A Delsarte–Yudin test of the harmonic frame {0, 1, 3, 7} modulo 12 as a ground state of (1 − r²)⁵ on ℂP³

N = 12 pure states of a system with 4 levels act as classical particles. Unit vectors x and y have the distance r = √(1 − |⟨x,y⟩|²). The energy E sums (1 − r²)⁵ over all 66 pairs, and E₀ is its minimum. The candidate is the states with amplitudes ω^(ja)/√4, where ω = exp(2πi/12), a runs over 0, 1, 3, 7, and j = 0, …, 11.

Bounds are rounded outwards (lower ones down, upper ones up). Unlike other decimals, differences from a bound (also as percentages) use its printed value.

Among the a, the differences 1, 2, …, 6 modulo 12 occur 1, 1, 1, 1, 1, 2 times. So |Σ ω^(ja)|² = 2, 4, 2, 4, 2, 4 for j = 1, …, 6, and dividing by 16 gives the squared overlaps.

With t = |⟨x,y⟩|², a pair has f(t) = t⁵. The zonal polynomials of ℂP³ are P₁ = (4t − 1)/3, P₂ = (15t² − 10t + 1)/6, P₃ = (56t³ − 63t² + 18t − 1)/10, … Decimals are calculated from unrounded values, and then rounded.
t | partners n | f | P₁ | P₂ | P₃
1/8 | 6 | 1/32768 | −1/6 | −1/384 | 3/80
1/4 | 5 | 1/1024 | 0 | −3/32 | 7/160
So E/N = ½ Σ n f = 83/32768. The candidate's structure factors S_k = 1 + Σ n P_k are S₁ = 0, S₂ = 33/64, S₃ = 231/160, so it's a 1-design. Any configuration's S_k are sums of squares, and for h = Σ c_k P_k,
2E/N = 12c₀ − h(1) + Σ n (f − h) + Σ_(k≥1) c_k S_k.
A bound needs h ≤ f and c₁, c₂, … ≥ 0.

Interpolating f at its own 1/8, 1/8, 1/4, 1/4 gives Newton coefficients 1/32768, 5/4096, 13/256, 23/64, and h = 87/10240 + (1821/28672) P₁ + (141/1280) P₂ + (115/1792) P₃. It proves E₀/N ≥ −0.07220, and misses the candidate by (c₂S₂ + c₃S₃)/2 ≈ 0.0747.

With S₁ = 0 the 11 partners have the mean t = 2/11, so Jensen's inequality suggests a tangent there. At t = 2/11, f = 32/161051 and f′ = 80/14641, so the tangent is h = 92/161051 + (60/14641) P₁. The slack f − h = (1/1331)(t − 2/11)²(32 + 132t + 484t² + 1331t³) is nonnegative on [0, 1). Hence E₀/N ≥ (12c₀ − h(1))/2 = (12 × 92/161051 − 752/161051)/2, and
0.00109 ≤ E₀/N ≤ 0.00254.

These bounds differ by 0.00145, which is 57% of the upper bound. Of the slack, 29.6% comes from t = 1/8 and 70.4% from t = 1/4. The candidate is not a ground state: numerical descent reaches a verified E/N ≤ 0.00112, which is below the candidate's E/N by 0.00141, or 97% of the gap. So 0.00109 ≤ E₀/N ≤ 0.00112.